Rydberg blockade on a king's graph with vacancies (49 atoms), at detuning Δ = 3

49 atoms sit on a square grid of spacing 1 (dots are empty):
  .  1  2  .  3  4  5  6
  7  8  9 10 11 12  . 13
 14 15 16 17  .  .  . 18
 19  . 20  . 21  . 22  .
 23 24 25 26 27 28 29 30
 31 32  .  .  . 33 34 35
 36  . 37 38 39 40 41 42
 43 44 45 46 47 48 49  .
A radius of 1.6 blockades 118 pairs. No such pair may be doubly excited. In units of half the Rabi frequency, H = −Σ σˣᵢ − Δk on the allowed configurations, where k counts excited atoms and Δ = 3. Bound the lowest energy E₀.

Bounds, including those on Hψ/ψ, ⟨k⟩ and the cliques' levels, are rounded outwards (lower ones down, upper ones up). Widths come from the printed bounds.

Keeping the blockade only inside the cliques {1,2}, {3,4,11,12}, {5,6,13}, {7,8,14,15}, {9,10,16,17}, {18,22}, {19}, {20,25,26}, {21}, {23,24,31,32}, {27,28,33}, {29,30,34,35}, {36,43,44}, {37,38,45,46}, {39,40,47,48}, {41,42,49} enlarges the space, which can only lower the energy. Each clique is then a superatom whose drive grows as √size, with lowest level −(3 + √(9 + 4×4))/2 = −4, −(3 + √(9 + 4×3))/2 > −3.792, −(3 + √(9 + 4×2))/2 > −3.562 and −(3 + √(9 + 4×1))/2 > −3.303, so E₀ ≥ −7×4 − 5×3.792 − 2×3.562 − 2×3.303 = −60.69. Keeping it inside the larger parts {1…24} and {25…49}, with 15,144 and 14,531 states, certified diagonalization gives E₀ ≥ −30.390 − 28.286 = −58.676.

Off-diagonal elements are ≤ 0, so E₀ ≥ min Hψ/ψ for any ψ > 0 (Barta). The N(k) configurations with k excitations leave at most F(k) atoms free to be excited. Take ψ = 1.2ᵏ. Then Hψ/ψ (last column) is lowest for an excited set that leaves the most free:
k | N | F | −k/1.2 − 3k − 1.2F ≥
0 | 1 | 49 | −58.8
1 | 49 | 46 | −59.04
2 | 1058 | 44 | −60.47
3 | 13,296 | 41 | −60.7
4 | 108,240 | 37 | −59.74
5 | 601,308 | 34 | −59.97
6 | 2,339,900 | 31 | −60.2
7 | 6,446,228 | 28 | −60.44
8 | 12,564,596 | 25 | −60.67
9 | 17,147,548 | 23 | −62.1
10 | 16,054,433 | 20 | −62.34
11 | 9,984,224 | 16 | −61.37
12 | 3,929,729 | 13 | −61.6
13 | 909,378 | 10 | −61.84
14 | 109,705 | 8 | −63.27
15 | 5537 | 4 | −62.3
16 | 92 | 0 | −61.34
So this ψ gives E₀ ≥ −63.27. From above, ψ = 7.3ᵏ weights the rows by N×53.29ᵏ, mostly k = 13 (2.5%), k = 14 (16.0%), k = 15 (43.1%) and k = 16 (38.2%). The unrounded weights give ⟨k⟩ ≥ 15.16507, so E₀ ≤ −(3 + 2/7.3)⟨k⟩ ≤ −49.65.

Now let ψ be any function of k. Barta gives E₀ ≥ −62.2 if every ratio r(k) = ψ(k+1)/ψ(k) has F(k)r(k) ≤ 62.2 − 3k − k/r(k−1). Rounding each down:
  r(0) = 62.2/49 → 1.2693
  r(1) = (62.2 − 3 − 1/1.2693)/46 → 1.2698
  r(2) = (62.2 − 6 − 2/1.2698)/44 → 1.2414
  r(3) = (62.2 − 9 − 3/1.2414)/41 → 1.2386
  then 1.2694, 1.2723, 1.2736, 1.2751, 1.277, 1.224, 1.2015, 1.2527, 1.2785, 1.3031, 1.182, 1.1274
and finally 62.2 − 48 − 16/1.1274 ≈ 0.0081 ≥ 0. This is a tridiagonal eigenproblem with squared off-diagonals (k+1)F(k) = 49, 92, 132, 164, 185, 204, 217, 224, 225, 230, 220, 192, 169, 140, 120, 64. Rayleigh's upper bound replaces F(k) by its mean (k+1)N(k+1)/N(k), giving 49, 86.4, 113, 130, 139, 140, 135, 125, 111, 93.6, 75.2, 56.7, 39.1, 23.6, 11.4, 4.25.

Barta's and Rayleigh's bounds, each optimized separately, with parameters counted after symmetry and widths relative to the 1.89 that driving provably gains below −48:
  ψ(k), from the two tridiagonal eigenvalues (16 parameters): [−62.20, −49.89], 651%
The larger parts do better from below, and narrow that to [−58.676, −49.89], 465%.

Elsewhere ψ(k) gives [−10.66, −9.61] at Δ = −4, [−28.49, −21.90] at Δ = 0, [−49.28, −37.26] at Δ = 2 and [−323.17, −320.21] at Δ = 20. For large Δ the ends approach −16Δ − 64/Δ and −16Δ − 4.25/Δ.